Four estimates tested against bounds for atoms coupled to cavities on an open chain of four sites

The bonds ⟨ij⟩ are 1–2, 2–3, 3–4. N bosonic excitations hop by −Σ t(bᵢ†bⱼ + bⱼ†bᵢ). On sites 1 and 4 a two-level atom holds at most one, at energy δ, and elsewhere a cavity holds any number, at energy 0. On which side of the lowest eigenvalue E₀ do the usual estimates from three moments of a state φ fall?
  (a) N = 5; t = 1; δ = −1; φ is built from a configuration of lowest energy
  (b) N = 5; t = 1; δ = 1; φ is built from a configuration of lowest energy

Bounds are rounded outwards (lower ones down, upper ones up), while estimates and Ritz values are rounded to the nearest. Percentages come from the rounded numbers as printed.

(a) Use the symmetric wavefunction ψ of the N positions, labelled by the sites' occupations. A hop from a site with n bosons then carries a factor n. No off-diagonal element is positive, so by Perron–Frobenius some ground state is nonnegative and has every symmetry. Up to the site permutation (1 4)(2 3), the amplitudes (with their weights) are ψ₁ on 1400 (10), ψ₂ on 1310 (40), ψ₃ on 1301 (40), ψ₄ on 1220 (60), ψ₅ on 1211 (120), ψ₆ on 1130 (40), ψ₇ on 1040 (10), ψ₈ on 0500 (2), ψ₉ on 0410 (10), ψ₁₀ on 0320 (20). The weight w counts the configurations that share an amplitude, times N!/Π nᵢ!. H is symmetric for the squared norm Σ wψ², and ⟨H⟩ = Σ wψ(Hψ)/Σ wψ². On the amplitudes, H acts as
  (Hψ)₁ = −ψ₁ − 4ψ₂ − ψ₈
  (Hψ)₂ = −ψ₁ − ψ₂ − ψ₃ − 3ψ₄ − ψ₉
  (Hψ)₃ = −ψ₂ − 2ψ₃ − 3ψ₅ − ψ₇
  (Hψ)₄ = −2ψ₂ − ψ₄ − 2ψ₅ − 2ψ₆ − ψ₁₀
  (Hψ)₅ = −ψ₃ − ψ₄ − 4ψ₅ − ψ₆
  (Hψ)₆ = −3ψ₄ − 3ψ₅ − ψ₆ − ψ₇ − ψ₁₀
  (Hψ)₇ = −4ψ₃ − 4ψ₆ − ψ₇ − ψ₉
  (Hψ)₈ = −5ψ₁ − 5ψ₉
  (Hψ)₉ = −4ψ₂ − ψ₇ − ψ₈ − 4ψ₁₀
  (Hψ)₁₀ = −3ψ₄ − 2ψ₆ − 2ψ₉ − 3ψ₁₀

φ = (0, 0, 1, 0, 0, 0, 0, 0, 0, 0) has Hφ = (0, −1, −2, 0, −1, 0, −4, 0, 0, 0) and H²φ = (4, 3, 12, 4, 6, 7, 12, 0, 8, 0). Its means of H, H² and H³ are −80/40, 480/40, −2280/40, so its energy is η = −2, with variance σ² = 8 and third central moment κ = −1. In the span of φ and Hφ, the Ritz values are η + y ± √(y² + σ²) with y = κ/(2σ²), here −33/16 ± √(1/256 + 8) ≈ −4.892, 0.767, and φ's squared overlap with the lower state is p = [1 + y/√(y² + σ²)]/2 ≈ 0.489.

For any positive ψ, the lowest level is a weighted average of the entry-by-entry ratios Hψ/ψ, as the overlap of ψ with that nonnegative ground state shows. So the least ratio is a lower bound (Barta), while ⟨H⟩ is an upper bound. ψ = (25, 31, 25, 36, 25, 41, 46, 51, 57, 60) gives Hψ = (−200, −246, −202, −290, −202, −330, −367, −410, −461, −484), with ratios of about −8, −7.94, −8.08, −8.06, −8.08, −8.05, −7.98, −8.04, −8.09, −8.07. The least gives E₀ ≥ −461/57 ≥ −8.0878, and ⟨H⟩ = (−50000 − 305040 − 202000 − 626400 − 606000 − 541200 − 168820 − 41820 − 262770 − 580800)/(6250 + 38440 + 25000 + 77760 + 75000 + 67240 + 21160 + 5202 + 32490 + 72000) ≤ −8.0487.

Hence −8.0878 ≤ E₀ ≤ −8.0487, a gap of 0.65% of the trial energy's depth below the best unsymmetrized configuration (at −2). Numerically (uncertified) E₀ ≈ −8.0491, so the lower bound has 99% of the slack.

Set against that enclosure, the estimates from φ (with the Ritz values and p unrounded) are
  Weinstein, η − σ: −4.828, above E₀
  Temple, η − σ²/(β − η) with the upper Ritz value for β: −4.892, above E₀
  Davidson, which multiplies the lower Ritz value's gain on η by 2 − p: −6.369, above E₀
  connected moments, η − σ⁴/κ: 62.000, above E₀
Temple's formula has returned the lower Ritz value, an upper bound: it needs a β that is at most the second level. Weinstein's interval η ± σ always holds some level, but here not the lowest.

(b) Now
  (Hψ)₁ = ψ₁ − 4ψ₂ − ψ₈
  (Hψ)₂ = −ψ₁ + ψ₂ − ψ₃ − 3ψ₄ − ψ₉
  (Hψ)₃ = −ψ₂ + 2ψ₃ − 3ψ₅ − ψ₇
  (Hψ)₄ = −2ψ₂ + ψ₄ − 2ψ₅ − 2ψ₆ − ψ₁₀
  (Hψ)₅ = −ψ₃ − ψ₄ − ψ₆
  (Hψ)₆ = −3ψ₄ − 3ψ₅ + ψ₆ − ψ₇ − ψ₁₀
  (Hψ)₇ = −4ψ₃ − 4ψ₆ + ψ₇ − ψ₉
  (Hψ)₈ = −5ψ₁ − 5ψ₉
  (Hψ)₉ = −4ψ₂ − ψ₇ − ψ₈ − 4ψ₁₀
  (Hψ)₁₀ = −3ψ₄ − 2ψ₆ − 2ψ₉ − 3ψ₁₀

φ = (0, 0, 0, 0, 0, 0, 0, 1, 0, 0) has Hφ = (−1, 0, 0, 0, 0, 0, 0, 0, −1, 0) and H²φ = (−1, 2, 0, 0, 0, 0, 1, 10, 0, 2). Its means of H, H² and H³ are 0/2, 20/2, 10/2, so η = 0, with σ² = 10 and κ = 5. The Ritz values are 1/4 ± √(1/16 + 10) ≈ −2.922, 3.422, and p ≈ 0.539.

ψ = (14, 15, 6, 16, 6, 17, 18, 46, 47, 47) gives Hψ = (−92, −100, −39, −107, −39, −114, −121, −305, −312, −317), with ratios of about −6.57, −6.67, −6.5, −6.69, −6.5, −6.71, −6.72, −6.63, −6.64, −6.74. The least gives E₀ ≥ −317/47 ≥ −6.7447, and ⟨H⟩ = (−12880 − 60000 − 9360 − 102720 − 28080 − 77520 − 21780 − 28060 − 146640 − 297980)/(1960 + 9000 + 1440 + 15360 + 4320 + 11560 + 3240 + 4232 + 22090 + 44180) ≤ −6.6877.

Hence −6.7447 ≤ E₀ ≤ −6.6877, a gap of 0.85% of the trial energy's depth below the best unsymmetrized configuration (at 0). Numerically E₀ ≈ −6.6885, so the lower bound has 99% of the slack.

Set against that enclosure, the estimates from φ (with the Ritz values and p unrounded) are
  Weinstein: −3.162, above E₀
  Temple: −2.922, above E₀
  Davidson: −4.268, above E₀
  connected moments: −20.000, below E₀